Using the spin of an open shell in a 2-RDM bound: 7 electrons in 6 orbitals of the radical [CH2]OC=C with its O–C3 bond stretched to 2.10 Å

The radical C₃H₅O (SMILES [CH2]OC=C, with its heavy atoms numbered from the left), with its O–C3 bond stretched from 1.34 to 2.10 Å. Bond lengths in Å: C1–O 1.34; C1–H5 1.07. We keep 7 electrons in 6 localized ROHF/6-31G orbitals of the doublet, and freeze the other 24. Filled in the mean field: 1 = σ(C1–H5), 2 = σ(O–C3), 3 = π(C1–O). Half filled: 4 = π*(C1–O). Empty: 5 = σ*(O–C3), 6 = σ*(C1–H5).

H = Σ h_pq E_pq + ½ Σ (pq|rs)(E_pq E_rs − δ_qr E_ps), where E_pq = a_p†a_q + b_p†b_q, and a and b annihilate up and down electrons. Our bounds are for this finite model, defined by these rounded integrals, with h_pq = h_qp, (pq|rs) = (qp|rs) = (rs|pq) and all others zero. Repulsion integrals under 6 were replaced by their mean field. All energies are in millihartree.
h11 = −2913, h22 = −2966, h33 = −3200, h44 = −2528, h55 = −2109, h66 = −1993, h12 = 121, h15 = −28, h16 = −270, h25 = −612, h26 = −30, h34 = 133, h56 = −65
(11|11) = 691, (11|22) = 242, (11|33) = 308, (11|44) = 461, (11|55) = 204, (11|66) = 641, (22|22) = 597, (22|33) = 533, (22|44) = 317, (22|55) = 501, (22|66) = 248, (33|33) = 681, (33|44) = 405, (33|55) = 404, (33|66) = 311, (44|44) = 520, (44|55) = 254, (44|66) = 453, (55|55) = 556, (55|66) = 206, (66|66) = 644
(14|14) = 42, (15|15) = 8, (16|16) = 155, (23|23) = 32, (24|24) = 6, (25|25) = 165, (26|26) = 6, (34|34) = 81, (35|35) = 13, (46|46) = 25
(11|12) = −14, (11|15) = 47, (11|16) = 8, (11|25) = 51, (11|26) = −26, (11|34) = 67, (11|56) = −7, (22|15) = −20, (22|16) = 37, (22|25) = 107, (22|26) = 32, (22|34) = −97, (22|56) = 24, (33|12) = −18, (33|15) = −6, (33|16) = 51, (33|25) = 174, (33|26) = 25, (33|34) = −121, (33|56) = 30, (44|12) = −18, (44|15) = 18, (44|16) = 100, (44|25) = 74, (44|26) = −10, (44|34) = 51, (44|56) = 13, (55|12) = 7, (55|15) = −30, (55|16) = 26, (55|25) = −26, (55|26) = 27, (55|34) = −69, (55|56) = 9, (66|12) = −12, (66|15) = 43, (66|16) = −9, (66|25) = 54, (66|26) = −26, (66|34) = 62, (66|56) = −8
(12|16) = −11, (12|25) = −15, (13|14) = 14, (13|46) = 10, (14|36) = 9, (14|46) = 28, (15|16) = −6, (15|25) = 11, (15|34) = 10, (16|25) = 8, (16|34) = 22, (16|56) = 18, (23|24) = −13, (23|35) = 18, (23|45) = −8, (24|35) = −7, (25|26) = 11, (25|34) = −46, (25|56) = 20, (26|34) = −17, (34|56) = −8, (36|46) = 8

How cheaply can we narrow the window on the energy E of the lowest doublet, and how much comes from its spin alone? The variational 2-RDM (two-electron reduced density matrix) lower bound, or bootstrap, is a semidefinite program. Its unknowns are the one- and two-body moments (expectation values), and it minimizes ⟨H⟩ under conditions that the true state meets. The moments that it finds, the minimizer, need not be those of any state. They can be taken real, and averaged over spin rotations and the changes of orbitals' signs that leave H unchanged. For an open shell, averaging over rotations makes the program smaller but the bound weaker. We start with the sum rules ⟨N⟩ = 7, ⟨E_pq N⟩ = 7⟨E_pq⟩ and ⟨S²⟩ = ¾, and with ⟨O†O⟩ ≥ 0 for every O that removes two electrons (the P condition), adds two (Q) or moves one (G). Our plan from the start is to take the state with Sz = S in place of the average over rotations. In the first step we compare that with some cheap conditions, and then we set a target for the gap. At each later step we try further conditions, going on to larger ones, up to a limit, if none gains much. We shortlist them by their results, and from that list keep the cheapest that meets the target, or else the cheapest that gains at least two thirds as much as the best.

For orbital 1, say, α1 = a1†a1, β1 = b1†b1, α1′ = 1 − α1, n1 = E11, m1 = 2 − n1, q1 = n1 − 1, S1 is its spin, and z1, s1 and d1 project on zero, single and double occupation. A configuration lists the number of electrons in each orbital. The upper bound comes from a trial state, here the lowest doublet eigenvector, at −12263.224. Its main configurations, with their weights rounded down, are 222100 94.8%, 202120 3.3%, 022102 0.69%, 212110 0.39%, 211210 0.30%, 122101 0.19%. Numbers are computed in floating point unless they are called proved. Proved bounds are rounded outwards. Unproved energies and gains can be off by 1 in their last digit, as we round them so that they add up. Working uses the printed numbers, an expectation value given without working uses the unrounded moments, and a 0 may be a small number rounded.

Step 1. P, Q and G give −12269.184, which leaves a gap of 5.960. We show a few of the moments, rounded, in units of 10⁻⁴. We mostly pick ones that differ a lot from the trial state's, or that a test below depends on.
moment | meaning | trial state | minimizer
z2 | σ(O–C3) empty | 338 | 340
m2n5 | holes in σ(O–C3) times electrons in σ*(O–C3) | 1437 | 1523
S1·S2 | spin correlation of σ(C1–H5) and σ(O–C3) | −6 | 7
S2·S4 | spin correlation of σ(O–C3) and π*(C1–O) | −2 | 139
S4·S5 | spin correlation of π*(C1–O) and σ*(O–C3) | 2 | −126
E61² | a pair from σ(C1–H5) to σ*(C1–H5) | −1691 | −1831
E52E43 | electrons from σ(O–C3) to σ*(O–C3) and from π(C1–O) to π*(C1–O) | 726 | 971
Against the trial state, the minimizer changes the terms of H that move no electrons by +8.73. Among the others, it saves most on moving two electrons from σ(O–C3) and π(C1–O) to π*(C1–O) and σ*(O–C3) (−2.50), then a pair from σ(C1–H5) to σ*(C1–H5) (−2.17), then an electron from σ(C1–H5) to σ*(C1–H5) (−1.89).

In this step we search separately for inequalities that involve the total spin, and reserve up to two numbered tests for them, even if other kinds of test promise more. To find the other numbered tests, we scan thousands of simple inequalities and equations at the minimizer, and pick a few that it breaks, favouring short ones with a large estimated gain. For contrast, we sometimes add one that it meets.

(1) While σ(O–C3) holds one electron, the other orbitals have spin 0 or 1, to make ½ in all. Then S2·S = ½(S² + S2² − (S − S2)²) is ¾ or −¼. So S2·S ≤ ¾ s2.
⟨S2·S⟩ = ⟨¾ s2 + S1·S2 + S2·S3 + S2·S4 + S2·S5 + S2·S6⟩ = ¾(120) + 7 + (−25) + 139 + (−53) + (−11) = 147
⟨¾ s2 − S2·S⟩ = ¾(120) − 147 = −57, which is impossible. The trial state gives 68. Mixing in 57/125 ≈ 46% of the trial state would repair it, so alone it can close at most that much of the gap.

(2) X = n5 − m2, the electrons in σ(O–C3) and σ*(O–C3) less 2, takes integer values, so X² ≥ X.
⟨X⟩ = ⟨n5 − m2⟩ = 924 − 799 = 125
⟨X²⟩ = ⟨m2 + n5 + 2 z2 + 2 d5 − 2 m2n5⟩ = 799 + 924 + 2(340) + 2(365) − 2(1523) = 87
⟨½X(X − 1)⟩ = ½(87) − ½(125) = −19, which is impossible. The trial state gives 3.4.

(3) W = S2·S5 − 3 S2·S4 vanishes unless σ(O–C3) has an unpaired electron. If only orbital 5 has one too, W ≥ −¾, and if only 4 has, W ≥ −¾. If both have, W is −½ in the quartet and ½ ± ½√13 in the doublets. So, rounding down, W ≥ −(11/8) s2.
⟨(11/8) s2 + S2·S5 − 3 S2·S4⟩ = (11/8)(120) + (−53) − 3(139) = −305, which is impossible. The trial state gives 66. So alone it can close at most 305/371 ≈ 82% of the gap.

Erdahl's T1 condition is ⟨O†O + OO†⟩ ≥ 0 for any sum O of products of three annihilators. The three-body terms cancel. T2 is like T1, but for products of a creator followed by two annihilators. Three sets in braces give the orbitals for each of O's three factors. Doublet or quartet limits O to that spin. We can ask that a few orbitals have a positive reduced density matrix, with only the electron numbers and spins that the other orbitals can complete. Its higher moments are new unknowns, shared with any other condition on those orbitals.
A condition's cost is its number of Lagrange multipliers: one for an equation or inequality, and r(r + 1)/2 for each spin block with r rows, which makes 2034 for P, Q and G. Its least eigenvalue is that of its matrix at the current minimizer, in the moments' units, with a row for each distinct product of operators. Its gain is the rise in the bound when we add it and solve again. A density matrix has a row for each allowed state. Higher moments are chosen to make the least eigenvalue as large as possible, even where kept conditions share them.
Instead of averaging over rotations, we can take the member |ψ⟩ of the multiplet with Sz = S. Its up and down moments are then separate unknowns, the sum rules say that N↑ − 4, N↓ − 3 and S₊ = Σ a_p†b_p annihilate it, and each block has one change in Sz instead of one spin.
To search for good orbitals for a type of condition, we estimate the gains of many choices, solve with up to three of the most promising, and list the best. Other candidates may just take the orbitals of a numbered test. In all we solve with 14 conditions, and list 11.
condition | cost | least eigenvalue | gain
(3) alone | 1 | – | 0.067
(1) alone | 1 | – | 0.029
(1) for every choice of orbitals | 6 | – | 0.029
density matrix of {2,5} | 15 | −2.5 | 0.087
(2) for every choice of orbitals | 15 | – | 0.087
(3) for every choice of orbitals | 120 | – | 0.111
quartet T1 | 210 | −17 | 0.377
density matrices of {1,2,6}, {1,4,6} and {2,4,5} | 312 | −18 | 2.049
T2 on {1,2,5,6}†{4}{1,2,6} | 378 | −183 | 1.332
T1 on {1,6}{1,2,6}{1,2,3,4,5} | 583 | −40 | 2.461
P, Q and G for Sz = S | 5772 | – | 3.107
Taking Sz = S gains most in this table, but we put a low cap on the others' cost. Adding all of T1 instead would gain 4.367 at a cost of 2695. As planned, we take Sz = S from now on, and the gap falls to 2.853. We set a target of 0.4.

Step 2.
moment | meaning | trial state | minimizer
m1n6 | holes in σ(C1–H5) times electrons in σ*(C1–H5) | 317 | 349
n5n6 | electrons in σ*(O–C3) times electrons in σ*(C1–H5) | 15 | 198
α4 − β4 | spin density of π*(C1–O) | 9931 | 9831
α5 − β5 | spin density of σ*(O–C3) | 13 | 70
E62E43 | electrons from σ(O–C3) to σ*(C1–H5) and from π(C1–O) to π*(C1–O) | 160 | 601

The negative eigenvalues of the whole T1 matrix, over spin orbitals, add up to −780 in those units, with most weight on products of the orbitals 146 (14%), 156 (9%), 136 (6%) and 235 (6%). Those of T2 add up to −4095, led by 2†16 (4%), 5†16 (3%), 1†14 (3%) and 4†16 (3%).

(4) The spin of σ*(C1–H5) can't pair fully with σ(O–C3) and π*(C1–O) at once. They have spin j ≤ 1, and its product with a spin ½ is at least −(j + 1)/2. So S6·(S2 + S4) ≥ −s6.
⟨s6 + S2·S6 + S4·S6⟩ = 24 + (−10) + (−9) = 5, so it holds. The trial state gives 17.1.

(5) This tests the amplitude for moving two electrons from σ(O–C3) and π(C1–O) to π*(C1–O) and σ*(C1–H5) with the T1 operators u = b1b4b6, v = b2b4b5 and w = b1b2b3, writing (u,v) for ⟨u†v + vu†⟩.
(u,u) = ⟨β1β4β6 + β1′β4′β6′⟩ = ⟨β1′ − β1′β4 − β1′β6 + β4β6⟩ = 104 − 41 − 87 + 26 = 2
(v,v) = ⟨β2β4β5 + β2′β4′β5′⟩ = ⟨β2′ − β2′β4 − β2′β5 + β4β5⟩ = 380 − 40 − 380 + 52 = 12
(w,w) = ⟨β1β2β3 + β1′β2′β3′⟩ = ⟨1 − β1′ − β2′ − β3′ + β1′β2′ + β1′β3′ + β2′β3′⟩ = 10000 − 104 − 380 − 97 + 48 + 37 + 28 = 9532
(u,v) = ⟨b1†b6†b5b2⟩ = 0
(u,w) = ⟨b4†b6†b3b2⟩ = −323
(v,w) = ⟨−b4†b5†b3b1⟩ = −346
For O = 19u + 13v + w, (O,O) = 361(2) + 169(12) + 9532 + 494(0) + 38(−323) + 26(−346) = −8988, which is impossible. The trial state gives 5522. So alone it can close at most 8988/14510 ≈ 62% of the gap.

(6) In a doublet, the spins of π(C1–O) and π*(C1–O) are correlated equally along every axis, since 3 S3z S4z − S3·S4 has spin 2, which can't couple ½ to ½.
⟨3 S3z S4z − S3·S4⟩ = ⟨−½ α3′α4 + ½ β3′α4 + ½ α3′β4 + a3†b4†b3a4 − ½ β3′β4⟩ = −½(10) + ½(56) + ½(6) + 3 − ½(96) = −19, which is impossible.

Braces limit O to some orbitals. Spin-resolved P, Q and G count only the part of O|ψ⟩ whose spin equals its Sz = M ≥ 0. With O′ = [S₊, O] and O″ = [S₊, O′], its squared norm is ⟨O†O⟩ − ⟨O′†O′⟩/(2M + 2) + ⟨O″†O″⟩/(2(2M + 2)(2M + 3)). The quadrupole sum rules say that all two-body operators of spin 2 have zero expectation in a doublet.
We solve with 17 conditions, and list 12.
condition | cost | least eigenvalue | gain
(5) alone | 1 | – | 0.116
(5) with any coefficients | 6 | −17 | 0.120
(4) for every choice of orbitals | 60 | – | 0.000
T1 on {1,5,6} | 92 | −11 | 0.200
T2 on {1,2} | 116 | −9.1 | 0.017
quadrupole sum rules | 120 | – | 0.370
density matrix of {1,5,6} | 218 | – | 0.736
spin-resolved Q | 786 | −7.3 | 0.082
spin-resolved P | 786 | −5.5 | 0.024
T2 on {1,2,5}†{1,6}{1,2,6} | 1212 | −24 | 0.403
T1 on {1,2}{1,5,6}{1,2,4,5} | 1422 | −28 | 1.062
spin-resolved G | 3294 | −31 | 0.588
We keep the density matrix of {1,5,6}, and the gap falls to 2.117.

Step 3.
moment | meaning | trial state | minimizer
m3 | holes in π(C1–O) | 42 | 79
α4 − β4 | spin density of π*(C1–O) | 9931 | 9875
α5 − β5 | spin density of σ*(O–C3) | 13 | 49
E41E64 | electrons from σ(C1–H5) to π*(C1–O) and from π*(C1–O) to σ*(C1–H5) | −603 | −690
E62E43 | electrons from σ(O–C3) to σ*(C1–H5) and from π(C1–O) to π*(C1–O) | 160 | 491

The negative eigenvalues of T1 add up to −479, led by 146 (14%), 124 (8%), 235 (8%) and 126 (7%). Those of T2 add up to −2416, led by 5†14 (3%), 6†16 (3%), 4†56 (3%) and 2†25 (3%).

(7) This tests the amplitude for moving an electron from σ(C1–H5) to σ*(C1–H5) with the T2 operators u = a5†a1b4, v = a5†a4b6, w = a2†a1b3 and x = a5†a2b4.
(u,u) = ⟨α1β4α5′ + α1′β4′α5⟩ = ⟨β4 − α1′β4 + α1′α5 − β4α5⟩ = 76 − 30 + 19 − 63 = 2
(v,v) = ⟨α4α5′β6 + α4′α5β6′⟩ = ⟨α5 − α4α5 + α4β6 − α5β6⟩ = 443 − 397 + 76 − 14 = 108
(w,w) = ⟨α1α2′β3 + α1′α2β3′⟩ = ⟨α2′ − α1′α2′ + α1′β3′ − α2′β3′⟩ = 396 − 4 + 27 − 32 = 387
(x,x) = ⟨α2β4α5′ + α2′β4′α5⟩ = ⟨β4 − α2′β4 + α2′α5 − β4α5⟩ = 76 − 34 + 396 − 63 = 375
(u,v) = ⟨a4†b6†b4a1⟩ = −39
(u,w) = ⟨−a5†b3†b4a2⟩ = 65
(u,x) = ⟨a2†a1β4 − a2†a1α5⟩ = 12 − (−36) = 48
(v,w) = 0
(v,x) = ⟨a4†b6†b4a2⟩ = −1
(w,x) = 0
For O = 7u + 2v − w − x, (O,O) = 49(2) + 4(108) + 387 + 375 + 28(−39) − 14(65) − 14(48) − 4(0) − 4(−1) + 2(0) = −1378, which is impossible. The trial state gives 580.

The Brillouin conditions are ⟨[H, E_pq]⟩ = 0, which holds in any eigenstate.
We solve with 16 conditions, and list 11.
condition | cost | least eigenvalue | gain
(7) with any coefficients | 10 | −25 | 0.115
Brillouin conditions | 15 | – | 0.001
T1 on {1,2,6} | 92 | −6.0 | 0.105
quadrupole sum rules | 120 | – | 0.280
density matrix of {1,4,6} | 218 | – | 0.263
spin-resolved Q | 786 | −6.7 | 0.063
spin-resolved P | 786 | −1.2 | 0.011
T2 on {3,4}†{1,5}{1,2,5,6} | 1300 | −25 | 0.670
T2 on {1,2,6} | 1422 | −9.7 | 0.102
T1 on {1,6}{2,5,6}{1,4,5,6} | 1422 | −13 | 0.673
spin-resolved G | 3294 | −23 | 0.446
We keep T2 on {3,4}†{1,5}{1,2,5,6}, and the gap falls to 1.447.

Step 4. The unit is now 10⁻⁵.
moment | meaning | trial state | minimizer
m3 | holes in π(C1–O) | 424 | 752
m1n6 | holes in σ(C1–H5) times electrons in σ*(C1–H5) | 3168 | 3341
α4 − β4 | spin density of π*(C1–O) | 99308 | 98800
α5 − β5 | spin density of σ*(O–C3) | 129 | 411
E62E43 | electrons from σ(O–C3) to σ*(C1–H5) and from π(C1–O) to π*(C1–O) | 1600 | 3776
Against the trial state, the minimizer changes the terms of H that move no electrons by +3.01. Among the others, it saves most on moving two electrons from σ(O–C3) and π(C1–O) to π*(C1–O) and σ*(C1–H5) (−0.74), then two electrons from σ(O–C3) and π(C1–O) to π*(C1–O) and σ*(O–C3) (−0.65), then an electron from π(C1–O) to π*(C1–O) (−0.49).

The negative eigenvalues of T1 add up to −2627, led by 146 (20%), 126 (6%), 235 (6%) and 156 (6%). Those of T2 add up to −12175, led by 1†14 (4%), 2†25 (4%), 5†16 (3%) and 2†16 (3%).

(8) This tests the amplitude for moving an electron from σ(C1–H5) to σ*(C1–H5) with the T1 operators u = b1a4b6, v = b2b3a6 and w = b4a6b6.
(u,u) = ⟨β1α4β6 + β1′α4′β6′⟩ = ⟨β1′ − β1′α4 − β1′β6 + α4β6⟩ = 1019 − 848 − 825 + 730 = 76
(v,v) = ⟨β2β3α6 + β2′β3′α6′⟩ = ⟨α6 + β2′β3′ − β2′α6 − β3′α6⟩ = 988 + 199 − 158 − 147 = 882
(w,w) = ⟨β4α6β6 + β4′α6′β6′⟩ = ⟨1 − β4 − α6 − β6 + β4α6 + β4β6 + α6β6⟩ = 100000 − 733 − 988 − 842 + 258 + 127 + 781 = 98603
(u,v) = 0
(u,w) = ⟨a6†b4†b1a4⟩ = −3889
(v,w) = ⟨−b4†b6†b3b2⟩ = 1886
For O = 20u − 2v + w, (O,O) = 400(76) + 4(882) + 98603 − 80(0) + 40(−3889) − 4(1886) = −30573, which is impossible. The trial state gives 11760. So alone it can close at most 30573/42333 ≈ 72% of the gap.

(9) In a doublet, the spins of σ(C1–H5) and σ*(C1–H5) are correlated equally along every axis, since 3 S1z S6z − S1·S6 has spin 2, which can't couple ½ to ½.
⟨3 S1z S6z − S1·S6⟩ = ⟨−½ α1′α6 + ½ β1′α6 + ½ α1′β6 + a1†b6†b1a6 − ½ β1′β6⟩ = −½(839) + ½(906) + ½(770) + (−22) − ½(825) = −16, which is impossible.

We solve with 17 conditions, and list 12.
condition | cost | least eigenvalue | gain
(8) alone | 1 | – | 0.059
quadrupole sum rules | 120 | – | 0.206
density matrix of {1,4,6} | 218 | – | 0.156
T1 on {6}{3,4}{1,2,6} | 230 | −94 | 0.245
T1 on {1,2,4,6} | 620 | −96 | 0.240
spin-resolved P | 786 | −16 | 0.004
spin-resolved Q | 786 | −27 | 0.048
T1 on {1,6}{3,4}{1,2,5,6} | 1300 | −149 | 0.660
T2 on {1,4,6} | 1422 | −66 | 0.046
T1 on {1,6}{2,5,6}{1,4,5,6} | 1422 | −91 | 0.361
T2 on {1,6}†{3,4}{1,2,6} | 1488 | −86 | 0.276
spin-resolved G | 3294 | −148 | 0.199
We keep T1 on {1,6}{3,4}{1,2,5,6}, and the gap falls to 0.787.

Step 5. The unit is now 10⁻⁴.
moment | meaning | trial state | minimizer
q4 | excess electrons in π*(C1–O) | 40 | 23
n5n6 | electrons in σ*(O–C3) times electrons in σ*(C1–H5) | 15 | 48
α4 − β4 | spin density of π*(C1–O) | 9931 | 9902
α5 − β5 | spin density of σ*(O–C3) | 13 | 32
E52E43 | electrons from σ(O–C3) to σ*(O–C3) and from π(C1–O) to π*(C1–O) | 726 | 775

The negative eigenvalues of T1 add up to −122, led by 256 (14%), 156 (9%), 126 (8%) and 134 (7%).

(10) X = α4 + β4 − β3′ takes integer values, so X(X − 1) ≥ 0.
⟨½X(X − 1)⟩ = ⟨β3′ − β3′α4 − β3′β4 + α4β4⟩ = 52 − 43 − 49 + 36 = −4, which is impossible. The trial state gives 2.2.

We solve with 26 conditions, and list 12. From a long list like this one we also drop some at random, but never the best of all.
condition | cost | least eigenvalue | gain
Brillouin conditions | 15 | – | 0.001
density matrix of {3,4} | 26 | – | 0.025
(10) for every choice of orbitals | 30 | – | 0.021
quadrupole sum rules | 120 | – | 0.065
T1 on {1,2,5,6} | 620 | −8.2 | 0.143
spin-resolved Q | 786 | −0.46 | 0.007
spin-resolved P | 786 | −0.10 | 0.003
T1 on {1,6}{2,5,6}{1,4,5,6} | 1422 | −5.5 | 0.106
T1 on {1,2,5}{1,4,5,6}{2,4,5,6} | 2462 | −8.6 | 0.157
T1 on {1,2,3,5,6} | 2660 | −8.9 | 0.200
spin-resolved G | 3294 | −5.2 | 0.087
all of T1 | 8610 | −12 | 0.481
We keep all of T1, and the gap falls to 0.306.

T2′ extends T2 by letting each of its two squares add its own single annihilators, on any of the same orbitals, to O.
That meets the target. All three spin-resolved conditions and the quadrupole sum rules, in place of our additions, would leave 2.093. Leaving out each addition in turn would lose 0.038, 0.003, 0.000 and 0.481. So T1 on {1,6}{3,4}{1,2,5,6}, the costliest that the target can spare, could now be dropped, which would save 1300 and leave a gap of 0.306. For comparison, P, Q and G for Sz = S would leave 0.350 with all of T1 at a cost of 8610, or 0.013 with all of T2′ at a cost of 109632.

For the conditions that we kept, the Lagrange multipliers write H as a constant plus terms with nonnegative expectation values (a sum-of-squares certificate, too long to print). Rounding them and the trial state, checking in exact arithmetic and rounding the result outwards proves −12263.530 ≤ E ≤ −12263.223.
Evaluating the certificate in the trial state shows where the remaining gap is, rounded so as to add up: 0.006 in P, 0.024 in Q, 0.127 in G, 0.016 in the density matrix of {1,5,6}, 0.005 in T2 on {3,4}†{1,5}{1,2,5,6} and 0.128 in all of T1. The other condition has under 0.001.